Laser alignment of fluoro(chloromethyl)silane at 20 GW/cm²

Treat fluoro(chloromethyl)silane (SMILES F[SiH2]CCl), with the dihedral Cl–C–Si–F near 180°, as a rigid rotor with polarizabilities 9.23, 7.51 and 7.01 Å³ along its principal axes of inertia a, b and c (B3LYP/def2-SVPD), in a linearly polarized, nonresonant laser. With no angular momentum about the polarization, a state is a function of the polarization's direction n = (x, y, z) in that frame. In GHz, with L = −i n×∇ on the unit sphere, rounded rotational constants, a coupling of 0.3163 per Å³·GW/cm² and an isotropic shift dropped,

H = 17.6 L_x² + 1.8 L_y² + 1.68 L_z² − 14x² − 3.2y².

Ignoring nuclear spin, bound the ground level E, the distance δ to the lowest level that is odd under n → −n, and the alignment ⟨x²⟩. All claims are about this model, not about experiment.

Bounds, including derived ones, are rounded outwards (lower ones down, upper ones up). Percentages come from the printed numbers.

Write X = x², Y = y² and Z = z², so that X + Y + Z = 1. Since ‖(iL_x − w·yz)ψ‖² ≥ 0, L_x² ≥ w(Z − Y) − w²YZ for any real w, and cyclically for the other axes. The choices w = (−0.064, 2.03, −1.965) give

17.6 L_x² ≥ −1.1264(Z − Y) − 0.0720896YZ,
1.8 L_y² ≥ 3.654(X − Z) − 7.41762ZX,
1.68 L_z² ≥ −3.3012(Y − X) − 6.486858XY,

so H ≥ U ≈ −7.0448X − 5.3748Y − 4.7804Z − 0.0721YZ − 7.4176ZX − 6.4869XY. A quadratic on a triangle is lowest at a corner, or at a stationary point of an edge or of the inside. The corners give −7.0448, −5.3748 and −4.7804, and the stationary points −7.9398 at (0.653, 0, 0.347), −7.9390 at (0.629, 0.371, 0) and −7.9408 at (0.642, 0.157, 0.201). Hence E ≥ −7.941, where the potential alone gives −14.

The table shows what each square is worth, with the other w's optimized again. If the w's add to zero, U is the local energy of the exponential of a quadratic form, as in Barta's method. Slack is the distance to the best upper bound below, −7.21287804, relative to the zero-point energy 6.79.

choice | bound | slack
all three free | −7.941 | 11%
sum zero: (−0.064, 2, −1.936) | −7.944 | 11%
without 17.6 L_x² | −7.975 | 11%
without 1.8 L_y² | −9.39 | 32%
without 1.68 L_z² | −9.27 | 30%

Here the third free parameter gains almost nothing over Barta's form.

From above, |x|² has ⟨x²⟩ = 5/7 and energy 3.48·4/3 − 14·5/7 − 3.2/7, so E ≤ −5.817, too high by 21% of the zero-point energy. To converge, keep the spherical harmonics of one parity up to degree J (Ritz's upper bound), and among the rest replace the potential by −14. That lowers H and leaves only degree J + 2 coupled, while higher degrees lie above 1.68(J + 4)(J + 5) − 14.

J (even, odd) | E | odd level | δ | time
0, 1 | [−8.6, −5.7] | [−6.36, −5.55] | [−0.7, 3.1] | 10 ms
2, 3 | [−7.222, −7.173] | [−6.1213, −6.1148] | [1.051, 1.108] | 10 ms
4, 5 | [−7.21290, −7.21271] | [−6.120472, −6.120459] | [1.09223, 1.09245] | 10 ms
6, 7 | [−7.21287824, −7.21287804] | [−6.1204708529, −6.1204708441] | [1.09240, 1.09241] | 20 ms

This passes the three squares at J = 2. Without the laser δ would be 3.48, so it is now 0.31 of that. E is concave in the coefficient 14 of −x², with slope −⟨x²⟩. It is at least −7.15587 at 13.9 and −7.27007 at 14.1, and at most −7.21287 midway. So (−7.15587 + 7.21287)/0.1 ≤ ⟨x²⟩ ≤ (−7.21287 + 7.27007)/0.1, and the a axis of fluoro(chloromethyl)silane has 0.5700 ≤ ⟨x²⟩ ≤ 0.5720. The last Ritz state has means (0.571, 0.217, 0.212) for (X, Y, Z), uncertified.

Gaps and ratios use the printed bounds unless stated. Intermediate decimals and uncertified values are each rounded from full precision.